Exactly solvable pieces for the spin-3/2 Heisenberg model on a five-coordinated tetragonal net, J = (3/4, 1/2, 1)

Spins 3/2 sit on an infinite five-coordinated tetragonal net. Its 3D cell has four sites (A1 to A4), and A4(0,1,1) is A4 shifted by (0,1,1) cells. Each cell's ten bonds form three symmetry classes:
class 1, J₁ = 3/4: A1–A4, A1–A4(0,1,1), A2–A3(0,1,0), A2–A3(0,0,1) (making chains)
class 2, J₂ = 1/2: A1–A2, A1–A3(1,0,1), A2–A4(−1,1,0), A3–A4 (making chains)
class 3, J₃ = 1: A1–A4(0,0,1), A2–A3 (making dimers)
H = Σ J Sᵢ·Sⱼ counts each bond once, with ħ = 1. Bound the ground-state energy per site, e.

Decimal bounds are rounded outwards (lower ones down, upper ones up). Gaps and percentages come from the printed numbers.

Let cₖ be the mean of ⟨S·S⟩ over class k. The classes have 1, 1 and 1/2 bonds per site, so e = (3/4)c₁ + (1/2)c₂ + (1/2)c₃. An operator inequality on a small piece, averaged over its symmetry copies, constrains c₁, c₂ and c₃ in any state. Minimizing e under such constraints gives a lower bound. A piece's sites are numbered as listed, and a sum of spins shares its letter with its quantum number.

Single bonds allow −15/4 ≤ c₁, c₂, c₃ ≤ 9/4, so e ≥ −105/16, with the optimum c = (−15/4, −15/4, −15/4).

Stars.
(a) On the three-arm star {A1, A4, A4(0,0,1), A4(0,1,1)}, K = S₂+S₃+S₄ and T = S₁+K give S₁·K = (1/2)T(T+1) − (1/2)K(K+1) − 15/8, with minimum −33/4 at (K, T) = (9/2, 3) (next −27/4 at (7/2, 2), then −21/4 at (5/2, 1)). Its bonds 1–2, 1–4 (class 1) and 1–3 (class 3) give 2c₁ + c₃ ≥ −33/4, which the last optimum's −45/4 violates.
(b) On the four-arm star {A1, A2, A4, A4(0,0,1), A3(1,0,1)}, K = S₂+S₃+S₄+S₅ and T = S₁+K give S₁·K = (1/2)T(T+1) − (1/2)K(K+1) − 15/8, with minimum −21/2 at (K, T) = (6, 9/2) (next −9 at (5, 7/2), then −15/2 at (4, 5/2)). Its bonds 1–3 (class 1), 1–2, 1–5 (class 2) and 1–4 (class 3) give c₁ + 2c₂ + c₃ ≥ −21/2, which the last optimum's −15 violates.
By (a) and (b), e = (1/4)(2c₁ + c₃) + (1/4)(c₁ + 2c₂ + c₃) ≥ −33/16 − 21/8 = −75/16, now at c = (−9/4, −9/4, −15/4).

Complete multipartite pieces.
(c) On the square {A1, A3, A2, A4} (opposite corners first), K = S₁+S₂, L = S₃+S₄ and T = K+L give K·L = (1/2)T(T+1) − (1/2)L(L+1) − (1/2)K(K+1), with minimum −12 at (K, L, T) = (3, 3, 0) (next −11 at (3, 3, 1)). Its bonds 1–4 (class 1), 1–3, 2–4 (class 2) and 2–3 (class 3) give c₁ + 2c₂ + c₃ ≥ −12, which the last optimum's −21/2 satisfies.
They gain nothing, as c = (−9/4, −9/4, −15/4) still satisfies the one inequality kept for these pieces.

Trial states give upper bounds.
Put A2 and A4 down and A1 and A3 up, reversing with each step along the first axis. Then 4 of 4, 4 of 4 and 2 of 2 bonds are antiparallel, so c = (−9/4, −9/4, −9/4) and e ≤ −63/16 = −3.9375.
On each antiparallel bond, with i up and j down, now apply exp(−2iθ SˣᵢSʸⱼ), and write s = sin θ, u = cos θ. These gates commute, and a partner of spin S shortens a site's mean spin by u^(2S). Summing 2S over a site's partners gives m = 15. With g = uᵐ⁻¹, a gated bond's ⟨S·S⟩ is multiplied by gᵢgⱼ + s(gᵢ + gⱼ):
  c₁ = −(9/4)u²⁸ − (9/2)su¹⁴
  c₂ = −(9/4)u²⁸ − (9/2)su¹⁴
  c₃ = −(9/4)u²⁸ − (9/2)su¹⁴
At s = 0.07, c ≈ (−2.4048, −2.4048, −2.4048) and e ≤ −4.2084.

Each row keeps the pieces above it, except in the last column. Gaps run from the exact fractions above to the −4.2084 of the gated state, relative to its magnitude.
pieces added | inequalities kept for these pieces (the strongest for each left side) | e ≥ | gap | e ≥ from these and single bonds
single bonds | 6 | −6.5625 | 56% | −6.5625
stars | 13 | −4.6875 | 11% | −4.6875
complete multipartite pieces | 1 | −4.6875 | 11% | −5.8125
The last column also rests on:
  for complete multipartite pieces, e = (1/2)c₁ + (1/4)c₃ + (1/4)(c₁ + 2c₂ + c₃) ≥ −15/8 − 15/16 − 3 = −93/16
Of the inequalities kept in all rows together, eleven aren't printed above, as no bound in the table needs them.

So −4.6875 ≤ e ≤ −4.2084. The gated state leaves slack 1.0356 in (a) and 0.8808 in (b). Multiplied by 1/4 and 1/4, that is 54% and 46% of the gap of 0.4791. With e ≤ −4.2084, the inequalities above force c₁ ≤ −1.291; c₂ ≤ −1.291; c₃ ≤ 0.959.

Varying J₁ alone also uses:
  c₂ + c₃ ≥ −6, from equal weights on the two-arm star {A1, A2, A4(0,0,1)}
  2c₁ + c₂ ≥ −33/4, from equal weights on the three-arm star {A1, A2, A4, A4(0,1,1)}
  2c₁ + c₂ + c₃ ≥ −21/2, from equal weights on the four-arm star {A1, A2, A4, A4(0,0,1), A4(0,1,1)}
The bound is then a broken line:
J₁ | optimal c | e ≥
0 to 1 | (−9/4, −9/4, −15/4) | −3 − (9/4)J₁
1 to 2 | (−3, −9/4, −9/4) | −9/4 − 3J₁